Temple's bound for an excited level of H₈⁷⁺ as a piece of the square lattice

Nuclei 1–8, each of charge 1, are fixed in the xy plane at (0,0), (0,1), (1,1), (1,2), (2,1), (2,2), (3,2) and (3,3), in units of 1.5. An electron in ℝ³, at distances r₁, …, r₈ from them, has H = −½Δ − 1/r₁ − … − 1/r₈ in atomic units. We enclose the lowest level E that transforms like x under C₂h, about the centroid, from a trial function's mean ⟨H⟩ and variance σ².

Bounds are rounded outwards (lower ones down, upper ones up), and gaps come from the printed numbers. Each basis's ⟨H⟩ and Eckart's numerator are rounded up, and ρ and Eckart's denominator down.

The point group C₂h makes the sites within {1,8}, {2,7}, {3,6} and {4,5} equivalent. The distances, which the sums use unrounded, are
site | to 1 | to 2 | to 3 | to 4 | to 5 | to 6 | to 7 | to 8 | others' charge/distance, summed
1 | 0 | 1.5 | 2.12 | 3.35 | 3.35 | 4.24 | 5.41 | 6.36 | 2.31
2 | 1.5 | 0 | 1.5 | 2.12 | 3 | 3.35 | 4.74 | 5.41 | 2.83
3 | 2.12 | 1.5 | 0 | 1.5 | 1.5 | 2.12 | 3.35 | 4.24 | 3.48
4 | 3.35 | 2.12 | 1.5 | 0 | 2.12 | 1.5 | 3 | 3.35 | 3.21

All trial functions below have E's symmetry. If ρ is at most the next level of that symmetry, then ⟨(H−E)(H−ρ)⟩ ≥ 0, so E ≥ ⟨H⟩ − σ²/(ρ − ⟨H⟩) once ⟨H⟩ < ρ. Birman–Schwinger with N Sturmian shells on each of the 8 sites and a bounded tail certifies these floors under the first three such levels:
N | lowest | second | third | time
2 | −5.74 | −5.58 | −5.56 | 20 ms
4 | −3.97 | −3.51 | −3.33 | 30 ms
6 | −3.70 | −3.24 | −2.88 | 90 ms
8 | −3.64 | −3.20 | −2.75 | 0.2 s
12 | −3.619 | −3.187 | −2.705 | 2.7 s
So take ρ = −3.19.

As a first trial function u, add up
2e^(−2rᵢ²) for i = 1, and its negative for i = 8;
6e^(−2rᵢ²) for i = 2, and its negative for i = 7;
6e^(−0.25rᵢ²) + 10e^(−2rᵢ²) for i = 3, and its negative for i = 6;
e^(−0.25rᵢ²) + e^(−2rᵢ²) for i = 4, and its negative for i = 5.
With T = −½Δ and V = T − H, normalized u has ⟨T⟩ = 1.026, ⟨V⟩ = 4.519, ‖Tu‖² = 2.92, 2⟨Tu,Vu⟩ = 12.38 and ⟨V²⟩ = 22.68. So ⟨H⟩ is in [−3.493, −3.492] and σ² = ‖Hu‖² − ⟨H⟩² ≈ 2.92 − 12.38 + 22.68 − 12.20, from unrounded integrals, is at most 1.03, which gives E ≥ −3.493 − 1.03/0.302 ≥ −6.91.

Now give each site Gaussians with exponents 0.02×2.5ʲ, j = 0–32 for s, 0–16 for p, 0–7 for d and 2–5 for f, and keep their combinations of that symmetry; the interval integrals take 41 s. Temple uses the Ritz vector, and Lehmann's bound is Temple's maximized over the basis, which grows in j or in angular momentum, whichever gives the smaller σ². The split is the percentage of σ² within 0.08 of a site, from 0.08 to 0.8, and beyond 0.8 (uncertified).
basis | size | ⟨H⟩ | σ² ≤ | split | Temple | Lehmann | its gap/(−E)
s, j≤4 | 20 | −3.554 | 0.769 | 37/52/11 | −5.67 | −5.52 | 54%
s, j≤7 | 32 | −3.595 | 0.404 | 72/20/8 | −4.60 | −4.50 | 25%
s, j≤11 | 48 | −3.596 | 0.132 | 48/29/23 | −3.93 | −3.89 | 8.1%
sp, j≤11 | 144 | −3.612 | 0.0654 | 91/6/3 | −3.77 | −3.77 | 4.4%
sp, j≤16 | 204 | −3.6125 | 0.0119 | 56/27/17 | −3.641 | −3.638 | 0.71%
sp, j≤21 | 224 | −3.6125 | 0.00614 | 15/51/34 | −3.628 | −3.625 | 0.35%
spd, j≤21 | 320 | −3.61308 | 0.000881 | 73/13/14 | −3.6152 | −3.6151 | 0.056%
spd, j≤26 | 340 | −3.613085 | 0.000318 | 26/35/39 | −3.61384 | −3.61370 | 0.017%
spdf, j≤26 | 404 | −3.613098 | 0.000113 | 64/20/16 | −3.61337 | −3.61333 | 0.0064%
spdf, j≤32 | 428 | −3.6130984 | 5.16×10⁻⁵ | 22/44/34 | −3.613221 | −3.613182 | 0.0023%
In the last row Temple's bound is 5.16×10⁻⁵/0.423 ≈ 0.00012 under ⟨H⟩, and beats the Sturmian floor −3.619.

Raising the top exponent from 477 to 46566 divides σ² by 5.5 and lifts Temple's bound by 0.13, while the unrounded ⟨H⟩ moves by 5×10⁻⁶. A missing cusp costs variance in proportion to (charge × ψ)² at the site. The best ψ has |ψ| = 0.13 at {1,8}, |ψ| = 0.33 at {2,7}, |ψ| = 0.49 at {3,6} and |ψ| = 0.11 at {4,5}, which, counting every site, predicts shares of 4%, 29%, 64% and 3%; within 0.08 of the sites, the row sp, j≤11 has 5%, 28%, 64% and 3%.

Leaving out some of the 428 functions moves the two unrounded bounds as follows:
left out | ⟨H⟩ rises by | Lehmann falls by
j>11 | 4.7×10⁻⁶ | 0.14
exponents up to 0.05 | 3.4×10⁻⁸ | 1.8×10⁻⁷
p | 0.00073 | 0.024
d | 0.00024 | 0.0055
f | 1.3×10⁻⁵ | 0.00038
those on {1,8} | 0.0020 | 0.028
those on {2,7} | 0.011 | 0.18
those on {3,6} | 0.027 | 0.21
those on {4,5} | 0.0016 | 0.0088

The second level's floor from N = 2, −5.58, is under E itself and can't serve as ρ. With ρ = −3.51 from N = 4, Temple's last gap would be 0.00050 in place of 0.00012. Lehmann's method with two levels under ρ = −2.71 gives E ≥ −3.613138. Its floor for the second level of this symmetry, with the second Ritz value, puts that level in [−3.181757, −3.181699], which is [0.431341, 0.431439] above E. By Eckart's inequality, at most (⟨H⟩ − E)/(ρ − E) ≤ 4.0×10⁻⁵/0.423 ≤ 9.5×10⁻⁵ of the last Ritz vector's squared norm lies outside the true state. Altogether −3.613138 ≤ E ≤ −3.6130984.